Searching for the best lower bound from a fixed number of operators: 6 electrons in 5 orbitals of vinyl chloride with its C2–Cl bond stretched to 4.50 Å

Vinyl chloride (C₂H₃Cl, SMILES C=CCl, with its heavy atoms numbered from the left), with its C2–Cl bond stretched from 1.72 to 4.50 Å. Bond lengths in Å: C1–C2 1.32. We keep 6 electrons in 5 atom-centred combinations of RHF/cc-pVDZ orbitals, and freeze the other 26. They are 1 = sp(C1→C2), 2 = sp(C2→C1), 3 = pz(Cl), 4 = p(C2→Cl), 5 = p(Cl→C2).

Let a_p and b_p remove an up and a down electron from orbital p, and E_pq = a_p†a_q + b_p†b_q. Then H = Σ h_pq E_pq + ½ Σ (pq|rs) (E_pq E_rs − δ_qr E_ps) is defined by these rounded integrals, with h_pq = h_qp and (pq|rs) = (qp|rs) = (rs|pq). Any others are set to zero. That can drop small repulsion integrals. With that and the rounding, this H is only a model of the active space. Energies are in millihartree.
h11 = −1629, h22 = −1796, h33 = −1816, h44 = −1632, h55 = −1792, h12 = −677, h14 = 56, h15 = 8, h24 = −81, h25 = 8, h45 = −7
(11|11) = 837, (11|22) = 559, (11|33) = 103, (11|44) = 407, (11|55) = 115, (22|22) = 850, (22|33) = 113, (22|44) = 608, (22|55) = 127, (33|33) = 517, (33|44) = 124, (33|55) = 446, (44|44) = 616, (44|55) = 138, (55|55) = 487
(12|12) = 16, (14|14) = 7, (24|24) = 70, (35|35) = 28, (45|45) = 2
(11|12) = 22, (11|14) = −34, (11|15) = −5, (11|24) = −11, (11|25) = −2, (11|45) = −14, (22|12) = 30, (22|14) = −8, (22|15) = −2, (22|24) = −3, (22|25) = −5, (22|45) = −22, (33|14) = 2, (33|24) = 4, (44|12) = 2, (44|14) = 10, (44|24) = 22, (44|25) = −4, (44|45) = −16, (55|14) = 3, (55|24) = 4
(12|14) = −3, (12|24) = −2, (15|24) = 2, (24|25) = −5

E₀ is the lowest energy of this finite-basis H for 6 electrons with total spin 0. ⟨H⟩ is linear in the moments γ_pq = ⟨E_pq⟩ and Γ(pq|rs) = ⟨E_pq E_rs⟩ − δ_qr γ_ps, the spin-free one- and two-electron reduced density matrices (RDMs). As H is real, we can take the state to be real, with γ_pq = γ_qp and Γ(pq|rs) = Γ(rs|pq) = Γ(qp|sr). Minimizing ⟨H⟩ over all values of the moments that meet a chosen set of necessary conditions is a semidefinite program, and gives a lower bound (the variational 2-RDM method, or bootstrap).

Our operators are the excitations E_pq, the triplet excitations M_pq = √6 b_p†a_q, the singlet pairs S_pq = b_q a_p + b_p a_q, the triplet pairs T_pq = √6 a_q a_p, the hole pairs S† and T†, and c_p = √2 a_p and c†. The square roots only clear fractions. Averaging a state over all directions of its spin leaves γ and Γ unchanged, so we always do so, for trial states too. Then γ and Γ determine the averages of our operators' products, through ⟨a_p†a_q⟩ = γ_pq/2, ⟨a_p†b_r†b_s a_q⟩ = [2Γ(pq|rs) + Γ(ps|rq)]/6 and ⟨a_p†a_r†a_s a_q⟩ = [Γ(pq|rs) − Γ(ps|rq)]/6, and the same with a and b exchanged.

The N-representability conditions that we impose are:
- Sum rules, two for the number of electrons and one for the total spin: Σ γ_pp = 6, Σ_r Γ(pq|rr) = 5γ_pq and Σ_r Γ(pr|rq) = −γ_pq.
- The square O†O has ⟨O†O⟩ ≥ 0 for every real combination O of the operators in a chosen basis, so that their moment matrix ⟨A†B⟩ is positive semidefinite. It has a block for each type of operator, and the constant 1 counts as type E. Complete blocks give the P (S, T), Q (S†, T†) and G (E, M) conditions.

For a cubic operator O, the three-body terms cancel in the anticommutator {O†, O} = O†O + OO†, which we take as its square. So ⟨{O†, O}⟩ ≥ 0 is one more condition on the same moments (Erdahl). Cubic operators in the basis get blocks of their own, with entries ⟨{A†, B}⟩. The blocks Ec and Ma hold the products E_pq c_r (spin 1/2) and M_pq a_r (spin 3/2), and if complete they give the T2 condition. Sc and Ta hold S_pq c_r (spin 1/2) and T_pq a_r (spin 3/2), and give T1. Not all are independent, as S_pq c_r + S_qr c_p + S_rp c_q = 0.

This H is small enough to diagonalize, so we do that first. To make a trial state, we take the main kets of the exact lowest state, and optimize and round their amplitudes. This trial state, which we don't normalize, gives an upper bound. In its kets, pq creates the singlet pair a_p†b_q† + a_q†b_p†, and pp creates a_p†b_p†.
ψ = 500|12 33 45⟩ + 454|11 33 45⟩ + 426|22 33 45⟩ + 375|12 33 55⟩ + 366|22 33 55⟩ + 309|11 33 55⟩ + 70|12 33 44⟩ − 69|15 22 33⟩ + 68|11 33 44⟩ + 61|11 25 33⟩ + 59|22 33 44⟩ + 27|14 33 55⟩ + 20|15 24 33⟩ − 20|33 44 55⟩ + 17|24 33 55⟩ − 9|14 22 33⟩ + 8|11 24 33⟩ + 6|25 33 44⟩
Its energy is U ≈ −7700.491. The orbitals hold 1.01, 1.00, 2.00, 0.78 and 1.22 electrons, each rounded separately. By the gap we mean U minus the lower bound, and by a gain or loss a rise or fall of the lower bound. We also use E₀ to judge our progress and decide when to stop.

We start with every linear and quadratic operator in the basis. The bound is then −7701.813.

We may add 8 operators, and want the smallest gap. We first choose them greedily. At each step we look for single operators or small groups that would rule out the current minimizer, and shortlist them, mainly by cheap estimates that use ψ. We try each candidate by solving again, and keep the one that raises the bound most per operator. Those that we show or work through are picked afterwards: the winner, and a sample that favours large gains and violations. Choices are made before rounding, and ties or very near ties are broken arbitrarily. Gains, losses and computed bounds follow from the rounded gaps, so a very small gain or loss shows as zero. Moments, matrix entries, weights and other diagnostics are each rounded from unrounded values, so they can disagree in the last digits, or show as zero when small. Numbers are computed in floating point unless they are called proved. Proved bounds are rounded outwards, and the windows between them come from the printed numbers. By the minimizer we mean the optimal moments, taken near their analytic centre if they aren't unique.

The dual solution is a certificate: it writes ⟨H⟩ as the bound plus nonnegative terms, such as weighted squares. A term's slack is its value in ψ, so the slacks add up to the gap and show where the bound, or ψ, falls short. In a tight certificate, an operator's square can therefore have a large weight only if the operator nearly annihilates ψ. A certificate's split into squares isn't unique, so squares that we quote in different places can come from different splits. If a square averages to −v at the minimizer, forcing it up to zero should raise the bound by about kv²/2, where k is its stiffness. A new operator often gains more than that, since it allows other squares too. One extra solve gives the stiffness of every square: 1/k = gᵀ(∇²Φ)⁻¹g, where g is the gradient of that average with respect to the independent moments, and Φ = −μ Σ log det is the interior-point solver's barrier, summed over the blocks and scalar inequalities, at the central path's point with μ = gap/200.

Step 1. The gap is 1.322. We try 22 candidates, and show 6.
Slack in each block or other part of the certificate, leaving out any that rounds to zero: E 0.68, M 0.29, S 0.13, S† 0.13, T† 0.09.
Terms with most slack, taking at most one from each block: the square of E11 + 0.84 E22 − 0.56 E24 − 1.76 + … with weight 94 has 0.43; the square of M22 + 0.56 M12 + 0.27 M11 − 0.26 M21 + … with weight 83 has 0.19; the square of T45† − 0.23 T12† + 0.11 T25† + … with weight 130 has 0.10.
add | lowest eigenvector of the enlarged matrix | eigenvalue −v | eigenvector's square in ψ | k | kv²/2 | gain
M11a2, M11a5, M22a5, M42a5, M44a5 | 0.8 M44a5 − 0.4 M22a5 − 0.3 M11a2 − 0.3 M11a5 + … | −0.0074 | 0.0012 | 6800 | 0.19 | 0.523
M12a4, M21a4, M22a5, M41a4, M44a5 | 0.9 M44a5 + 0.3 M21a4 + 0.3 M12a4 − 0.09 M22a5 + … | −0.0054 | 0.0016 | 4700 | 0.069 | 0.117
S14c2, S14c5, S24c1 | 0.8 S24c1 − 0.7 S14c2 + 0.07 S14c5 | −0.0058 | 0.0020 | 15000 | 0.25 | 0.301
S14c2, S14c5, S24c1, S24c5 | 0.8 S24c1 − 0.6 S14c2 + 0.07 S14c5 − 0.04 S24c5 | −0.0070 | 0.0012 | 16000 | 0.39 | 0.504
S14c2, S14c5, S24c1, S24c5, S25c4 | 0.7 S24c1 − 0.6 S14c2 − 0.2 S24c5 + 0.2 S25c4 + … | −0.0080 | 0.00065 | 16000 | 0.51 | 0.641
S14c2, S24c1, S24c5, S55c2 | 0.8 S24c1 − 0.7 S14c2 − 0.09 S24c5 − 0.07 S55c2 | −0.0069 | 0.0014 | 14000 | 0.33 | 0.434
We keep S14c2, S14c5, S24c1, S24c5 and S25c4. The new certificate has S25c4 in the square of S24c1 − 0.86 S14c2 − 0.28 S24c5 + 0.22 S25c4 + …, with weight 72, and its cross terms with S25c4 supply 4.4 of the coefficient 16 of γ15 in ⟨H⟩.

Step 2. The gap is 0.681. We try 23 candidates, and show 8.
Slack by part: E 0.29, M 0.02, S 0.08, S† 0.09, T† 0.16, Sc 0.04.
(a) The minimizer has Γ(14|41) = −0.365 (−0.372 in ψ; coefficient 7 in ⟨H⟩, counting every term with this moment). For A = M41a2, B = M51a5 and C = M52a5,
⟨{A†, A}⟩ = 3γ44 + Γ(11|22) − 2Γ(11|44) − Γ(12|21) − Γ(14|41) − 2Γ(22|44) − Γ(24|42) = 0.02140
⟨{A†, B}⟩ = −Γ(24|55) − 2Γ(25|54) = −0.1614, ⟨{B†, B}⟩ = 3γ55 − Γ(11|55) − 2Γ(15|51) − 3Γ(55|55) = 2.354
⟨{A†, C}⟩ = Γ(14|55) + 2Γ(15|54) = −0.1549, ⟨{B†, C}⟩ = −Γ(12|55) − 2Γ(15|52) = 0.008, ⟨{C†, C}⟩ = 3γ55 − Γ(22|55) − 2Γ(25|52) − 3Γ(55|55) = 2.224
So O = A + 0.07B + 0.07C has ⟨{O†, O}⟩ = −0.00037, against 0.0016 in ψ.
Adding M41a2, M51a5 and M52a5 would give the enlarged matrix the lowest eigenvalue −0.00038, whose eigenvector's square has stiffness 150000, which suggests a gain of 0.011. They gain 0.011, though none of them helps alone.
(b) The minimizer has Γ(14|44) = −0.0012 (−0.0042 in ψ; coefficient 20 in ⟨H⟩) and Γ(14|15) = 0.015 (0.007 in ψ; coefficient 0 in ⟨H⟩). For A = S44c5, B = S25c4, C = S14c5 and D = S11c4,
⟨{A†, A}⟩ = 8 − 8γ44 − 4γ55 + 4Γ(44|44) + 4Γ(44|55) = 0.0286
⟨{A†, B}⟩ = 2γ24 − 2Γ(24|44) − 2Γ(24|55) − 2Γ(25|54) = −0.1099, ⟨{B†, B}⟩ = 4 − 2γ22 − 2γ44 − 2γ55 + Γ(22|44) + 2Γ(22|55) + 2Γ(25|52) + Γ(44|55) = 0.840
⟨{A†, C}⟩ = −4γ14 + 4Γ(14|44) + 2Γ(14|55) = 0.1049, ⟨{B†, C}⟩ = γ12 − Γ(12|44) − Γ(12|55) − Γ(14|42) − Γ(15|52) = 0.007, ⟨{C†, C}⟩ = 4 − 2γ11 − 2γ44 − 2γ55 + 2Γ(11|44) + Γ(11|55) + 2Γ(14|41) + Γ(44|55) = 0.84
⟨{A†, D}⟩ = −4Γ(14|15) = −0.061, ⟨{B†, D}⟩ = 4Γ(12|15) = −0.11, ⟨{C†, D}⟩ = 2γ15 − 2Γ(11|15) + 2Γ(14|45) = −0.01, ⟨{D†, D}⟩ = 8 − 8γ11 − 4γ44 + 4Γ(11|11) + 4Γ(11|44) = 1.84
So O = A + 0.14B − 0.13C + 0.04D has ⟨{O†, O}⟩ = −0.0021, against 0.0024 in ψ.
Adding S11c4 and S44c5 would give eigenvalue −0.0056 and stiffness 12000, so we expect 0.19. They gain 0.210, and separately they gain 0.005 and 0.091.
Gains from other candidates: S11c2 → 0.004; S44c2 → 0.028; S44c5 → 0.091; S45c1 → 0.012; S55c2 → 0.005; S55c4 → 0.035.
We keep S11c4 and S44c5. The new certificate has S11c4 in the square of S44c5 − 0.29 S24c1 + 0.21 S14c2 + 0.04 S11c4 + …, with weight 44, and its cross terms with S11c4 supply 2.0 of the coefficient 4 of Γ(12|44) in ⟨H⟩.

Step 3. The gap is 0.471. We try 19 candidates, and show 8.
The minimizer has Γ(11|14) = −0.0186 (−0.0210 in ψ; coefficient −68 in ⟨H⟩) and Γ(24|42) = −0.408 (−0.402 in ψ; coefficient 70 in ⟨H⟩). For A = S11c2, B = S24c1, C = S14c2 and D = S11c4,
⟨{A†, A}⟩ = 8 − 8γ11 − 4γ22 + 4Γ(11|11) + 4Γ(11|22) = 0.0151
⟨{A†, B}⟩ = 2γ14 − 2Γ(11|14) − 2Γ(12|24) − 2Γ(14|22) = −0.05819, ⟨{B†, B}⟩ = 4 − 2γ11 − 2γ22 − 2γ44 + Γ(11|22) + Γ(11|44) + 2Γ(22|44) + 2Γ(24|42) = 0.4890
⟨{A†, C}⟩ = −4γ14 + 4Γ(11|14) + 2Γ(14|22) = −0.0604, ⟨{B†, C}⟩ = −2 + γ11 + γ22 + γ44 − Γ(11|44) + Γ(12|21) − Γ(14|41) − Γ(22|44) − Γ(24|42) = 0.5442, ⟨{C†, C}⟩ = 4 − 2γ11 − 2γ22 − 2γ44 + Γ(11|22) + 2Γ(11|44) + 2Γ(14|41) + Γ(22|44) = 0.6185
⟨{A†, D}⟩ = −4γ24 + 4Γ(11|24) = 0.0836, ⟨{B†, D}⟩ = 2γ12 − 2Γ(11|12) − 2Γ(12|44) − 2Γ(14|42) = 0.211, ⟨{C†, D}⟩ = 2γ12 − 2Γ(11|12) + 2Γ(14|42) = 0.205, ⟨{D†, D}⟩ = 8 − 8γ11 − 4γ44 + 4Γ(11|11) + 4Γ(11|44) = 1.85
So O = A + 0.6B − 0.4C − 0.07D has ⟨{O†, O}⟩ = −0.0015, against 0.0015 in ψ.
Adding S11c2 would give eigenvalue −0.0020 and stiffness 21000, so we expect 0.042. It gains 0.064.
Gains from other candidates: S11c5 → 0.005; S15c4 → 0.052; S22c1 → 0.049; S22c4 → 0.018; S45c1 → 0.052; S55c1 → 0.007; S55c2 → 0.018.
We keep S11c2, which takes three electrons from sp(C1→C2) and sp(C2→C1).

With 8 operators added, the bound is −7700.898 and the gap is 0.407.

Later choices can make earlier ones redundant, so we next try swaps. We take out each of the added operators in turn, try up to 20 likely others in its place, and list the best of them. For up to seven rounds we make the best swap, unless it gains very little. After the first round, a table may show only the best swap and a random sample of the others.

Swap 1. The gap is 0.407.
Terms with most slack: the square of E22 + 0.94 E11 + 0.72 E55 − 2.05 + … with weight 53 has 0.11; the square of T45† − 0.34 T12† + 0.11 T25† − 0.07 T14† + … with weight 109 has 0.07.
take out | gap without it | put in | gap then
S11c2 | 0.471 | S15c4 | 0.419
S11c4 | 0.458 | S22c4 | 0.410
S14c2 | 0.837 | S12c4 | 0.407
S14c5 | 0.760 | S45c1 | 0.403
S24c1 | 0.820 | S12c4 | 0.407
S24c5 | 0.564 | S45c2 | 0.407
S25c4 | 0.458 | S22c1 | 0.348
S44c5 | 0.554 | S22c1 | 0.390
Without S25c4, the minimizer has this moment matrix. For A = S22c1, B = S11c2, C = S24c1 and D = S11c4,
⟨{A†, A}⟩ = 8 − 4γ11 − 8γ22 + 4Γ(11|22) + 4Γ(22|22) = 0.01971
⟨{A†, B}⟩ = 4γ12 − 4Γ(11|12) − 4Γ(12|22) = −0.01219, ⟨{B†, B}⟩ = 8 − 8γ11 − 4γ22 + 4Γ(11|11) + 4Γ(11|22) = 0.0149
⟨{A†, C}⟩ = −4γ24 + 2Γ(11|24) + 4Γ(22|24) = 0.0335, ⟨{B†, C}⟩ = 2γ14 − 2Γ(11|14) − 2Γ(12|24) − 2Γ(14|22) = −0.0559, ⟨{C†, C}⟩ = 4 − 2γ11 − 2γ22 − 2γ44 + Γ(11|22) + Γ(11|44) + 2Γ(22|44) + 2Γ(24|42) = 0.486
⟨{A†, D}⟩ = −4Γ(12|42) = −0.1542, ⟨{B†, D}⟩ = −4γ24 + 4Γ(11|24) = 0.0853, ⟨{C†, D}⟩ = 2γ12 − 2Γ(11|12) − 2Γ(12|44) − 2Γ(14|42) = 0.209, ⟨{D†, D}⟩ = 8 − 8γ11 − 4γ44 + 4Γ(11|11) + 4Γ(11|44) = 1.845
So O = A − 0.9B − 0.24C + 0.15D has ⟨{O†, O}⟩ = −0.0013, against 0.0015 in ψ.
We swap S25c4 for S22c1.

Swap 2. The gap is 0.348.
Slack by part: E 0.136, M 0.046, S 0.022, S† 0.044, T† 0.030, Sc 0.070.
take out | gap without it | put in | gap then
S11c2 | 0.473 | S15c4 | 0.395
S11c4 | 0.497 | S22c4 | 0.366
S14c2 | 1.013 | S12c4 | 0.348
S14c5 | 0.772 | S45c1 | 0.370
S22c1 | 0.458 | S25c4 | 0.407
S24c1 | 1.019 | S12c4 | 0.348
S24c5 | 0.595 | S45c2 | 0.378
S44c5 | 0.447 | S44c2 | 0.361
These swaps would gain very little, if anything, so we stop.

A greedy search favours the blocks that it has already opened. So for each block that lacks more than 5 operators at the start, we also try filling it first, and using the others only once it stops gaining. In both stages we undo any last steps that gain little per operator. These are the operators picked, with the gap after each:
Block Ec first: E14c5, E15c4, E15c5, E24c5 and E25c4 → 1.321; E45c4 → 1.291; E25c5 → 1.219; E25c1 → 1.181.
Block Ma first: M11a2, M11a5, M22a5, M42a5 and M44a5 → 0.799; M12a5, M41a2 and M52a5 → 0.580.
Block Sc first: we end with the same operators as the greedy search.
Block Ta first: we find no operator or small group in it that is worth adding.
We also try a beam search, with a tighter shortlist. It extends each basis by only its most promising candidates, and keeps the best four such bases of each size, counting those with equal gaps as one. It picks these, with the gap after each: S14c2, S14c5, S24c1 and S24c5 → 0.818; S11c4 and S44c5 → 0.548; S11c2 → 0.458; S22c1 → 0.348.

We can also work downwards, by completing blocks and then repeatedly dropping the new operators that the certificate needs least, until few enough are left:
blocks completed | new operators | gap with them all | left after pruning | gap
Ec | 125 | 0.022 | E12c1, E22c2, E33c1, E33c2, E33c4, E42c4, E52c5, E54c5 | 1.322
Ma | 50 | 0.039 | M11a2, M12a4, M21a2, M22a4, M41a4, M51a2, M52a5, M54a5 | 0.534
Sc | 50 | 0.040 | S11c2, S14c2, S15c2, S22c4, S24c1, S25c1, S44c1, S45c1 | 0.611
We also try completing block Ta, but even that doesn't beat the greedy choice, so we don't prune it.

The best choice that we kept is S11c2, S11c4, S14c2, S14c5, S22c1, S24c1, S24c5 and S44c5, with a gap of 0.348 against the greedy 0.407. It has 7 operators in common with the greedy choice.

Completing every cubic block would leave a gap of 0.022.

The sum-of-squares certificate for the conditions that we chose, rounded to rational numbers and verified in exact arithmetic, proves E₀ ≥ −7700.840. These are some of its main squares:
weight | operator | slack
226 | E11 − 0.79 E12 + 0.76 E21 − 0.74 E22 + … | 0.054
125 | S12 − 0.56 S22 − 0.55 S11 + 0.17 S24 + … | 0.012
27 | M12 − 0.99 M21 − 0.95 M11 + 0.83 M22 + … | 0.013
78 | S24c1 − 0.85 S14c2 + 0.24 S11c2 − 0.16 S44c5 + … | 0.038
52 | S44c5 + 0.49 S11c2 + 0.16 S24c5 − 0.14 S14c5 + … | 0.025
44 | S22c1 − 0.86 S11c2 − 0.2 S14c2 + 0.15 S11c4 + … | 0.008
The operator S12 − S11 takes an electron from the antibonding combination of sp(C2→C1) and sp(C1→C2), φ2 − φ1 (where φ_p is orbital p), which holds only 0.015 electrons. So its square averages to only 0.018 in ψ, against 1.1 for S12 alone.
The operator M12 + M22 puts an electron into the bonding combination of sp(C1→C2) and sp(C2→C1), φ1 + φ2, which already holds 1.99 electrons. So its square averages to only 0.027 in ψ, against 1.3 for M12 alone.
To see why S24c1 and S14c2 go together, note that (S24c1)†|12 33 45⟩ = (S14c2)†|12 33 45⟩ and (S24c1)†|15 24 33⟩ = −2 (S14c2)†|12 33 45⟩. In ψ, |12 33 45⟩ and |15 24 33⟩ have amplitudes 500 and 20, so they cancel in the adjoint of S24c1 − 0.92 S14c2. Its square averages to 0.010 in ψ, against 0.50 for S24c1 alone.

With the trial state, we have proved −7700.840 ≤ E₀ ≤ −7700.491, a window of 0.349. Our earlier diagonalization gave E₀ ≈ −7700.513, so the lower bound is off by 0.327 and the upper by 0.022.